Chiral XY chain with a biquadratic coupling in the potential 0.6(1 − cos x) + 0.4(1 − cos 2x)

An infinite classical chain has planar spins at angles xᵢ, and H = Σ [W(xᵢ₊₁ − xᵢ) + V(xᵢ)], with W(d) = 1 − cos(d − a) + 0.2(1 − cos 2d) and V(x) = 0.6(1 − cos x) + 0.4(1 − cos 2x). Bound the least energy per site, E₀, over all configurations and mean twists, for a = 35°, 60°, 95°, 105°, 145° and 165°.

Bounds are rounded outwards (lower ones down, upper ones up) after allowing for numerical error, so even a round value can move by one in the last place. Gaps come from the printed bounds.

Give the link from x to y the energy W(y − x) + (V(x) + V(y))/2 + u(y) − u(x). For any bounded u the last two terms telescope, so the cheapest link bounds E₀ from below. The symmetry (x, y) → (−y, −x) allows an odd u, so take u = Σ bₘ sin mx, with m = 1 to n. A linear program chooses the bₘ, and interval arithmetic on a refined grid, with a bound on the curvature between its points, proves each minimum. By periodicity only |y − x − a| ≤ π matters.

For a = 35°, the trial state, from a search of periodic ones, has every x = 0°. It gives E₀ ≤ 0.18085, while states with mean steps of 51.4° and 72° lie 393% and 453% higher (such comparisons use unrounded energies, and omit rivals with periods over 7 sites, which can lie closer or slightly lower). With u = 0 a cheapest link runs from about −8° to 7°, and changes sin x by 0.26, which a chain cannot do on average. Percentages are relative to the upper bound.

n | bₘ | lower bound | gap
0 | – | 0.1058 | 41%
1 | 0.58 | 0.18083 | 0.011%

For a = 60°, the trial state has every x = 0°. It gives E₀ ≤ 0.50001, while states with mean steps of 51.4° and 72° lie 84% and 94% higher. With u = 0 a cheapest link runs from about −13° to 13°, and changes sin x by 0.45.

n | bₘ | lower bound | gap
0 | – | 0.303 | 39%
1 | 0.87 | 0.49999 | 0.0040%

For a = 95°, the trial state takes x = −5.8°, 5.8°, 32.3°, 180°, 327.7° and repeats 360° further on, a mean step of 72°. It gives E₀ ≤ 1.04180, while states with mean steps of 90° and 60° lie 0.017% and 0.56% higher. With u = 0 a cheapest link runs from about −22° to 22°, and changes sin x by 0.75.

n | bₘ | lower bound | gap
0 | – | 0.719 | 31%
1 | 0.456 | 0.9777 | 6.2%
2 | 0.367, 0.064 | 0.9918 | 4.8%
3 | 0.142, 0.039, 0.130 | 1.0267 | 1.4%
5 | not listed | 1.04013 | 0.16%

For a = 105°, the trial state takes x = −25.3°, 25.3°, 180° and repeats 360° further on, a mean step of 120°. It gives E₀ ≤ 1.03886, while states with mean steps of 102.9° and 90° lie 0.97% and 1.8% higher. With u = 0 a cheapest link runs from about −25° to 25°, and changes sin x by 0.85.

n | bₘ | lower bound | gap
0 | – | 0.860 | 17%
1 | 0.214 | 1.0176 | 2.0%
2 | 0.2576, −0.0205 | 1.0205 | 1.8%
3 | 0.0300, −0.0347, 0.1083 | 1.03572 | 0.30%
5 | not listed | 1.03884 | 0.0019%

For a = 145°, the trial state takes x = 0°, 180° and repeats 360° further on, a mean step of 180°. It gives E₀ ≤ 0.78085, while states with mean steps of 154.3° and 144° lie 11% and 16% higher. With u = 0 a cheapest link runs from about 5° to 168°, and changes sin x by 0.12.

n | bₘ | lower bound | gap
0 | – | 0.6979 | 11%
1 | 0.05 | 0.7002 | 10%
2 | 0, −0.28 | 0.78080 | 0.0064%

For a = 165°, the trial state takes x = 0°, 180° and repeats 360° further on, a mean step of 180°. It gives E₀ ≤ 0.63408, while states with mean steps of 154.3° and 144° lie 28% and 39% higher. With u = 0 a cheapest link runs from about 2° to 175°, and changes sin x by 0.052. A step is skipped if the linear program's unrounded optimum gains under 0.1% on the step before.

n | bₘ | lower bound | gap
0 | – | 0.6182 | 2.5%
1 | – | gains under 0.1% | –
2 | 0, −0.13 | 0.63407 | 0.0016%

The lower bounds took 3 s.